Temple's inequality for a quadratic-plus-quartic potential in three dimensions

(a) A particle in three dimensions has H = −∇² + V with V = r⁴/10 + 4r² (ħ²/2m = 1). E₀ is its lowest energy with angular momentum ℓ = 1. Enclose E₀ from the mean and variance of H in simple states, with a proved bound on the next level.
(b) As in (a), with V = r⁴/2 + 4r².

Bounds are rounded outwards (lower ones down, upper ones up), and energy variances are rounded up. Gaps and percentages come from the rounded numbers as printed.

(a) Writing ψ = rYf(r), with Y a spherical harmonic, makes f a radial function in 5 dimensions, with ∇²f = f″ + 4f′/r and weight r⁴.

Let E₁ be the next level in this sector. The harmonic potential V₀ = 4r² has levels eₙ = 2(4n + 5). Since
  V − V₀ = r⁴/10 ≥ 0
min–max gives E₁ ≥ 18.

If E₁ ≥ ρ, then (H − E₀)(H − ρ) ≥ 0, so a state of mean energy η < ρ and variance σ² gives Temple's bounds η − σ²/(ρ − η) ≤ E₀ ≤ η. Take ρ = 18.

For f = φ = e^(−21r²/20), (H − 21/2)f = (r⁴/10 − 41r²/100)φ. Averaging over the normalized φ², ⟨rⁿ⁺²⟩/⟨rⁿ⟩ = 5(n + 5)/21, so ⟨r²⟩ = 25/21, ⟨r⁴⟩ = 125/63, ⟨r⁶⟩ = 625/147 and ⟨r⁸⟩ = 34375/3087. Then
  (f, (H − 21/2)f) = ⟨r⁴/10 − 41r²/100⟩ = 25/126 − 41/84 = −73/252
  ‖(H − 21/2)f‖² = ⟨r⁸/100 − 41r⁶/500 + 1681r⁴/10000⟩ = 1375/12348 − 205/588 + 1681/5040 = 2641/27440
so η = 21/2 − 73/252 = 2573/252 and σ² = 2641/27440 − (73/252)² < 0.0124. Thus E₀ ≥ 2573/252 − 0.0124/(18 − 2573/252) > 10.20872.

So 10.20872 ≤ E₀ ≤ 10.21032, a gap of 0.016% of the height above the bottom of the well. Numerically (uncertified) E₀ ≈ 10.209392. On the same scale the lower bound misses it by 0.0066%, and the upper by 0.0091%. Weinstein's η − σ, which is first order in σ, gives only E₀ ≥ 10.09896 for this state.

(b) The harmonic potential V₀ = 25r²/4 has levels eₙ = (5/2)(4n + 5). Since
  V − V₀ + 21/8 = r⁴/2 − 9r²/4 + 21/8 = (1/2)(r² − 9/4)² + 3/32 ≥ 0
min–max gives E₁ ≥ 45/2 − 21/8 = 159/8.

Take ρ = 159/8.

For f = φ = e^(−7r²/6), (H − 35/3)f = (r⁴/2 − 13r²/9)φ. Averaging over the normalized φ², ⟨rⁿ⁺²⟩/⟨rⁿ⟩ = 3(n + 5)/14, so ⟨r²⟩ = 15/14, ⟨r⁴⟩ = 45/28, ⟨r⁶⟩ = 1215/392 and ⟨r⁸⟩ = 40095/5488. Then
  (f, (H − 35/3)f) = ⟨r⁴/2 − 13r²/9⟩ = 45/56 − 65/42 = −125/168
  ‖(H − 35/3)f‖² = ⟨r⁸/4 − 13r⁶/9 + 169r⁴/81⟩ = 40095/21952 − 1755/392 + 845/252 = 138815/197568
so η = 35/3 − 125/168 = 1835/168 and σ² = 138815/197568 − (125/168)² = 460/3087. Thus E₀ ≥ 1835/168 − (460/3087)/(159/8 − 1835/168) > 10.9059.

So 10.9059 ≤ E₀ ≤ 10.9227, a gap of 0.15% of the height above the bottom of the well. Numerically (uncertified) E₀ ≈ 10.91551. On the same scale the lower bound misses it by 0.088%, and the upper by 0.066%. Weinstein's η − σ, which is first order in σ, gives only E₀ ≥ 10.5365 for this state.